The order of the low levels of two electrons on three charges 3/2 (isosceles triangle with apex angle 90°, R = 1 bohr)

Two electrons move in the continuum around fixed point charges: X(1) and X(3) are each a distance R from X(2), at an angle of 90°, where R = 1. In atomic units Ĥ = h₁ + h₂ + 1/r₁₂, with h = −∇²/2 − (3/2)/r_X(1) − (3/2)/r_X(2) − (3/2)/r_X(3). Energies omit the Coulomb energy among the centres, 2·(9/4)/1 + (9/4)/1.414 ≈ 6.091. The point group is C2v, with X(1) at (0, 0.71, −0.24), X(2) at (0, 0, 0.47) and X(3) at (0, −0.71, −0.24). Levels are numbered 1¹A₁, 2¹A₁, … in each sector. How much of their order can be proved?

Bounds are rounded outwards (lower ones down, upper ones up). Gaps come from the printed numbers.

The states of h below −0.47 are counted by the eigenvalues above 1 of its Birman–Schwinger kernel. Expanding that in 1518 Sturmians, with a bound on the rest, shows that eigenvalue number 31 is at most 0.959, so there are only 30: 13×a₁ + 7×b₂ + 7×b₁ + 3×a₂. Gaussian orbitals |i⟩ approximate those, and 5×a₁ + 2×b₂ + a₂ + 2×b₁ more allow for correlation. Bounds on their residuals prove h ≥ Σ eᵢ|i⟩⟨i| − 0.47(1 − P), where P projects on all 40. These are the main ones used below, with their radius about the centre of charge, their mean inverse distance from each kind of centre (which shows where they sit) and their e:

orbital | √⟨r²⟩ | ⟨1/r_X(1)⟩ | ⟨1/r_X(2)⟩ | e
1a₁ | 0.863 | 1.24 | 1.59 | −4.305
1b₂ | 1.23 | 1.27 | 0.89 | −2.761
2a₁ | 1.35 | 0.88 | 1.18 | −2.324
1b₁ | 1.60 | 0.71 | 0.77 | −1.947
3a₁ | 2.2 | 0.56 | 0.66 | −1.595
4a₁ | 2.3 | 0.61 | 0.55 | −1.239
2b₂ | 2.5 | 0.54 | 0.53 | −1.192
3b₂ | 2.9 | 0.49 | 0.43 | −1.119
1a₂ | 2.5 | 0.49 | 0.47 | −1.117
6a₁ | 3.2 | 0.41 | 0.47 | −1.037

Without repulsion a configuration has its bare energy, the sum of its e. A state with an electron outside P is only known to lie above −4.305 − 0.47 = −4.775, a ceiling on every bound from these orbitals. Bazley's projection restores part of the repulsion: by Cauchy–Schwarz, 1/r₁₂ is at least the operator that is (Q r₁₂ Q)⁻¹ on a set Q of configurations and 0 elsewhere, so that replacement lowers every level. Here Q holds all 1600 products, and the true Ĥ in the same space gives upper bounds (28 s). Each gap is relative to the level's distance below the one-electron ion at −4.302.

level | leading configuration (uncertified) | its bare energy | lower | upper | gap
1¹A₁ | (1a₁)² 97% | −4.305 − 4.305 = −8.610 | −7.573 | −7.516 | 1.8%
1³B₂ | 1a₁ 1b₂ 99% | −4.305 − 2.761 = −7.066 | −6.383 | −6.366 | 0.82%
1¹B₂ | 1a₁ 1b₂ 95% | −4.305 − 2.761 = −7.066 | −6.094 | −6.029 | 3.8%
1³A₁ | 1a₁ 2a₁ 98% | −4.305 − 2.324 = −6.629 | −5.957 | −5.941 | 0.98%
2¹A₁ | 1a₁ 2a₁ 91% | −4.305 − 2.324 = −6.629 | −5.761 | −5.711 | 3.5%
1³B₁ | 1a₁ 1b₁ 97% | −4.305 − 1.947 = −6.252 | −5.641 | −5.628 | 0.98%
1¹B₁ | 1a₁ 1b₁ 92% | −4.305 − 1.947 = −6.252 | −5.546 | −5.516 | 2.5%
2³A₁ | 1a₁ 3a₁ 96% | −4.305 − 1.595 = −5.900 | −5.420 | −5.411 | 0.81%
3¹A₁ | 1a₁ 3a₁ 90% | −4.305 − 1.595 = −5.900 | −5.359 | −5.334 | 2.4%
4¹A₁ | 1a₁ 4a₁ 83% | −4.305 − 1.239 = −5.544 | −5.085 | −5.063 | 2.9%
3³A₁ | 1a₁ 4a₁ 88% | −4.305 − 1.239 = −5.544 | −5.083 | −5.063 | 2.6%
2³B₂ | 1a₁ 2b₂ 56% | −4.305 − 1.192 = −5.497 | −5.080 | −5.066 | 1.8%
2¹B₂ | 1a₁ 2b₂ 79% | −4.305 − 1.192 = −5.497 | −5.063 | −5.041 | 3.0%
3³B₂ | 1a₁ 3b₂ 55% | −4.305 − 1.119 = −5.424 | −5.025 | −5.009 | 2.3%
3¹B₂ | 1a₁ 3b₂ 76% | −4.305 − 1.119 = −5.424 | −5.015 | −4.993 | 3.2%
1³A₂ | 1a₁ 1a₂ 91% | −4.305 − 1.117 = −5.422 | −5.004 | −4.988 | 2.3%
1¹A₂ | 1a₁ 1a₂ 89% | −4.305 − 1.117 = −5.422 | −5.002 | −4.985 | 2.5%
4³A₁ | 1a₁ 6a₁ 60% | −4.305 − 1.037 = −5.342 | −4.988 | −4.974 | 2.1%

The same calculation puts every other level at −4.971 or above, so exactly 9·1 + 9·3 = 36 states lie lower, counting each level's spin and spatial degeneracy. The proved order is 1¹A₁ < 1³B₂ < 1¹B₂ < 1³A₁ < 2¹A₁ < 1³B₁ < 1¹B₁ < 2³A₁ < 3¹A₁ < {4¹A₁, 3³A₁, 2³B₂, 2¹B₂} < {3³B₂, 3¹B₂, 1³A₂, 1¹A₂, 4³A₁}, with chains of overlapping enclosures in braces. Within braces, 2³B₂ lies below 2¹B₂; 3³B₂ lies below 1³A₂, 1¹A₂ and 4³A₁; 3¹B₂ lies below 4³A₁.

Separate Temple–Lehmann bounds with correlated Gaussians narrow 1¹A₁ to [−7.52136911, −7.52136224], 1³B₂ to [−6.3678891, −6.3678747], 1¹B₂ to [−6.0368490, −6.0368224], 2¹A₁ to [−5.71904, −5.71879] and 3¹A₁ to [−5.33851, −5.33805].

Where one configuration makes up at least half of both a triplet and a singlet of the same symmetry, the best of these enclosures test Hund's rule. The means are those of the pure configuration in each spin:

configuration | levels | ⟨r₁₂⟩ | ⟨1/r₁₂⟩ | singlet − triplet | lower level
1a₁ 1b₂ | 1³B₂, 1¹B₂ | 1.61, 1.17 | 0.715, 1.14 | [0.3310257, 0.3310667] | triplet
1a₁ 2a₁ | 1³A₁, 2¹A₁ | 1.63, 1.31 | 0.712, 1.04 | [0.22196, 0.23821] | triplet
1a₁ 1b₁ | 1³B₁, 1¹B₁ | 1.79, 1.57 | 0.653, 0.824 | [0.082, 0.125] | triplet
1a₁ 3a₁ | 2³A₁, 3¹A₁ | 2.26, 2.20 | 0.515, 0.631 | [0.07249, 0.08195] | triplet
1a₁ 4a₁ | 3³A₁, 4¹A₁ | 2.30, 2.28 | 0.521, 0.569 | [−0.022, 0.020] | undecided
1a₁ 2b₂ | 2³B₂, 2¹B₂ | 2.45, 2.43 | 0.489, 0.524 | [0.003, 0.039] | triplet
1a₁ 3b₂ | 3³B₂, 3¹B₂ | 2.87, 2.85 | 0.419, 0.465 | [−0.006, 0.032] | undecided
1a₁ 1a₂ | 1³A₂, 1¹A₂ | 2.50, 2.49 | 0.471, 0.492 | [−0.014, 0.019] | undecided